Cutting [7]circulene into fragments: lower bounds in the Hubbard model

The molecule is C₂₈H₁₄, with the SMILES C1=CC2=CC=C3C=CC4=C5C3=C2C2=C3C(=CC=C12)C=CC1=C3C5=C(C=C1)C=C4. Its 28 carbons, numbered in that order, have one π orbital each, and the 35 bonds are 1–2–…–18, 19–20–…–26, 27–28, 1–18, 3–12, 6–11, 9–28, 10–23, 13–18, 14–22, 15–19, 21–26 and 24–27. The Hamiltonian is H = −t Σ hᵢⱼ + U Σ nᵢ↑nᵢ↓, where hᵢⱼ = Σσ (c†ᵢσ cⱼσ + h.c.) hops along a bond. Here t = 1 and U = 2, so energies are in units of t.

We bound E₀, the lowest energy of this finite lattice model with 28 π electrons, using interacting pieces of at most seven atoms.

Bounds are rounded outwards (lower ones down, upper ones up), unless marked “about”. Gaps and percentages come from the printed numbers.

From above, the best determinant found gives −26.223 and a matrix-product state of bond dimension 300 gives E₀ ≤ −27.698, with a hopping energy of −38.2. For a lower bound, put xᵢ = nᵢ − 1 and qᵢ = xᵢ²/2. Since Σxᵢ = 0, the on-site terms equal 2Σqᵢ, and any multiple μΣxᵢ can be subtracted. If H is cut into pieces, E₀ is at least the sum of their lowest eigenvalues, each taken over all electron numbers N and spins S (Anderson's bound).

Start with the hexagons and heptagons. Each term is shared equally among those of the eight pieces that contain it. Here μ = 0.6. Like pieces share a row.

piece | how many | N, S | energy ≥
−(h₁₂ + h₁,₁₈ + h₂₃) − 0.5(h₃,₁₂ + h₁₂,₁₃ + h₁₃,₁₈) + 2(q₁ + q₂) + q₃ + q₁₈ + (2/3)(q₁₂ + q₁₃) − 0.6(x₁ + x₂) − 0.3(x₃ + x₁₈) − 0.2(x₁₂ + x₁₃) | 7 | 6, 0 | −4.460
−0.5(h₁₀,₁₁ + h₁₀,₂₃ + h₁₁,₁₂ + h₁₂,₁₃ + h₁₃,₁₄ + h₁₄,₂₂ + h₂₂,₂₃) + (2/3)(q₁₀ + q₁₁ + q₁₂ + q₁₃ + q₁₄ + q₂₂ + q₂₃) − 0.2(x₁₀ + x₁₁ + x₁₂ + x₁₃ + x₁₄ + x₂₂ + x₂₃) | 1 | 7, 1/2 | −3.243

So E₀ ≥ −7×4.460 − 3.243 = −34.463.

The next table tunes the shares, then adds a free-electron piece that spans the whole graph (its minimum is −Σ|one-electron levels|), and then lets overlapping pieces trade terms Sᵢ·Sⱼ, xᵢxⱼ and longer hops that cancel in the sum. Each entry has its own tuned μ.

pieces | how many | atoms in each | equal | tuned | free piece | trades | gap/hopping energy | seconds
bonds | 35 | 2 | −57.42 | −57.39 | −36.98 | −36.98 | 24% | 0.8
stars (an atom and its neighbours) | 28 | 3–4 | −34.73 | −31.99 | −31.70 | −31.67 | 10% | 1.4
connected triples | 56 | 3 | −39.48 | −37.48 | −33.44 | −33.39 | 15% | 2.3
hexagons and heptagons | 8 | 6–7 | −34.39 | −33.74 | −31.70 | −31.43 | 9.8% | 61
connected sets of four | 105 | 4 | −39.70 | −31.85 | −31.53 | −30.53 | 7.4% | 6.9
bonds with all their neighbours | 35 | 4–6 | −34.88 | −31.62 | −31.25 | −29.39 | 4.4% | 20

For the bonds with all their neighbours, the three steps remove 45%, 5% and 26% of the equal shares' gap. The connected sets of four end above the hexagons and heptagons, although the latter have up to seven atoms. Without the free piece, the tuned bonds do worse than simply dropping U, which gives about −40.22.

Here is a whole certificate on the bonds with all their neighbours, with the shares from the column “free piece” rounded. Here μ = 0.05. 14 pieces are left with no terms. Copies are images under the symmetries of H. A piece's slack is its mean in the symmetry-averaged trial state less its bound.

piece | copies | N, S | energy ≥ | slack
−0.4h₁₂ − 0.5h₂₃ − 0.2(h₃₄ + h₃,₁₂) + 0.4q₁ + 1.55q₂ + q₃ + 0.05q₄ − 0.05x₂ | 14 | 5, 1/2 | −1.075 | 0.137
−0.15(h₃,₁₂ + h₆,₁₁ + h₁₀,₁₁ + h₁₂,₁₃) − 0.3h₁₁,₁₂ + 0.05(q₁₀ + q₁₃) + 0.95(q₁₁ + q₁₂) | 7 | 6, 0 | −0.638 | 0.142
−0.2(h₁₂ + h₄₅ + h₇₈ + h₁₆,₁₇ + h₁₉,₂₀ + h₂₅,₂₆ + h₂₇,₂₈) − 0.3(h₁,₁₈ + h₂₃ + h₃₄ + h₃,₁₂ + h₅₆ + h₆₇ + h₆,₁₁ + h₈₉ + h₉,₁₀ + h₉,₂₈ + h₁₃,₁₈ + h₁₄,₁₅ + h₁₅,₁₆ + h₁₅,₁₉ + h₁₇,₁₈ + h₂₀,₂₁ + h₂₁,₂₂ + h₂₁,₂₆ + h₂₃,₂₄ + h₂₄,₂₅ + h₂₄,₂₇) − 0.4(h₁₀,₁₁ + h₁₀,₂₃ + h₁₁,₁₂ + h₁₂,₁₃ + h₁₃,₁₄ + h₁₄,₂₂ + h₂₂,₂₃) − 0.05(x₃ + x₆ + x₉ + x₁₀ + x₁₁ + x₁₂ + x₁₃ + x₁₄ + x₁₅ + x₁₈ + x₂₁ + x₂₂ + x₂₃ + x₂₄) | 1 | free | −11.809 | 0.721

So E₀ ≥ −14×1.075 − 7×0.638 − 11.809 = −31.325. The slacks of all copies add up to 3.633, which is this certificate's gap up to rounding, and 53% of that lies in the piece on {1, 2, 3, 4, 12} and its images. The best entry in the table of all the cuts gives −29.39 ≤ E₀ ≤ −27.698.